The one-dimensional exponential model of H₃

Three electrons on a continuous line repel by w(r) = exp(−r/3), in atomic units. Fixed nuclei of charges 1, 1 and 1 at x = −1.75, −0.25 and 1.75 attract each with v(x) = −exp(−|x + 1.75|/3) − exp(−|x + 0.25|/3) − exp(−|x − 1.75|/3). E is the lowest doublet. Nuclear repulsion is not included.

Bounds, including those on v, orbital energies and Onsager's cost, are rounded outwards (lower ones down, upper ones up). Gaps and the percentage recovered come from the printed numbers.

Cutting the line at ±12 with Neumann conditions can only lower E, and v ≥ −0.063 outside. With one, two or three electrons out there, their repulsion dropped and the rest bounded as below, the energy is at least −2.995 − 0.063 = −3.058, −1.820 − 2 × 0.063 = −1.946 or −3 × 0.063 = −0.189. So a lower bound for |x| < 12 holds on the whole line, up to −3.058.

At the nuclei, v(−1.75) = −1 − exp(−0.5) − exp(−7/6) = −1.918, v(−0.25) = −exp(−0.5) − 1 − exp(−2/3) = −2.120 and v(1.75) = −exp(−7/6) − exp(−2/3) − 1 = −1.825. Inside the cuts, orbitals 1 to 5 have energies of at least −1.820, −1.413, −1.021, −0.686, −0.463. Dropping w gives E ≥ −2 × 1.820 − 1.413 = −5.053.

Onsager: w is positive definite, so the three electrons with countercharges 0.8, 0.8 and 0.8 at −1.75, −0.25 and 1.75 have energy ≥ 0, self-terms included. In place of their repulsion, v becomes −0.2 exp(−|x + 1.75|/3) − 0.2 exp(−|x + 0.25|/3) − 0.2 exp(−|x − 1.75|/3), at a cost of ½(3 + 0.8² + 0.8² + 0.8²)w(0) + 0.64w(1.5) + 0.64w(2) + 0.64w(3.5) ≤ 3.377. The new levels inside the cuts give E ≥ −2 × 0.316 − 0.155 − 3.377 = −4.164, recovering 56% of w's effect (about 1.58).

A preliminary trial state gives E ≤ −3.47. Bazley's inequality w ≥ P[P(w + c)⁻¹P]⁻¹P − c holds for any projection P and shift c > 0. If P keeps the orbital products with energy under the cutoff −3.47 + 3c, all others stay at or above −3.47, and a finite matrix gives the bound. Projected singly, the pairs in the orbitals (1,1,2), even or odd under exchange, would trade means for harmonic means:
pair | number | ⟨w⟩ | 1/⟨1/(w + 0.05)⟩ − 0.05
(1,1) even | 1 | 0.690 | 0.631
(1,2) odd | 1.5 | 0.570 − 0.112 ≈ 0.458 | 0.410
(1,2) even | 0.5 | 0.570 + 0.112 ≈ 0.682 | 0.619
First order is about −5.053 + 0.690 + 1.5 × 0.458 + 0.5 × 0.682 ≈ −3.335. The cutoff −3.32 keeps 27 doublets and gives −3.484. The best trial state's main configurations in the first eight orbitals have these uncertified weights.
orbitals | energy | in that matrix's lowest state | in the best trial state
(1,1,2) | −2 × 1.820 − 1.413 = −5.053 | 0.7925 | 0.7845
(1,2,3) | −1.820 − 1.413 − 1.021 = −4.254 | 0.1091 | 0.1128
(1,1,4) | −2 × 1.820 − 0.686 = −4.326 | 0.0837 | 0.0865
(1,1,3) | −2 × 1.820 − 1.021 = −4.661 | 0.0078 | 0.0072
(1,3,4) | −1.820 − 1.021 − 0.686 = −3.527 | 0.0031 | 0.0038
(2,2,4) | −2 × 1.413 − 0.686 = −3.512 | 0.0007 | 0.0009
(1,2,5) | −1.820 − 1.413 − 0.463 = −3.696 | 0.0008 | 0.0009
all others | – | 0.0023 | 0.0034

Rayleigh–Ritz with walls at ±12 gives upper bounds, and gaps are relative to w's effect, 1.58.
c | cutoff | Neumann states | lower | upper | gap | time
0.05 | −3.32 | 27 | −3.4836 | −3.4753 | 0.53% | 40 ms
0.3 | −2.57 | 84 | −3.4799 | −3.4770 | 0.18% | 70 ms
0.7 | −1.37 | 313 | −3.4786 | −3.4775 | 0.070% | 0.14 s
1.5 | 1.03 | 1463 | −3.47806 | −3.47775 | 0.020% | 1.7 s
With fewer states, Neumann cuts at ±3 give −3.663 inside but only −4.374 outside, and walls there give −3.071. Neumann cuts at ±7 give −3.480 inside and −3.329 outside, and walls there give −3.476. Altogether −3.47806 ≤ E ≤ −3.47775.

Moving the three nuclei gives:
spacings | nuclear repulsion | that plus E
0.5, 1 | w(0.5) + w(1) + w(1.5) = 2.1695 | [−1.79085, −1.78991]
1, 1.5 | w(1) + w(1.5) + w(2.5) = 1.7577 | [−1.97094, −1.97015]
1.5, 2 | w(1.5) + w(2) + w(3.5) = 1.431351 | [−2.04671, −2.04639]
2, 2.5 | w(2) + w(2.5) + w(4.5) = 1.1711 | [−2.06672, −2.06597]
3, 3.5 | w(3) + w(3.5) + w(6.5) = 0.7938 | [−2.04191, −2.04156]
So along this path the total has a local minimum between (1.5, 2) and (3, 3.5).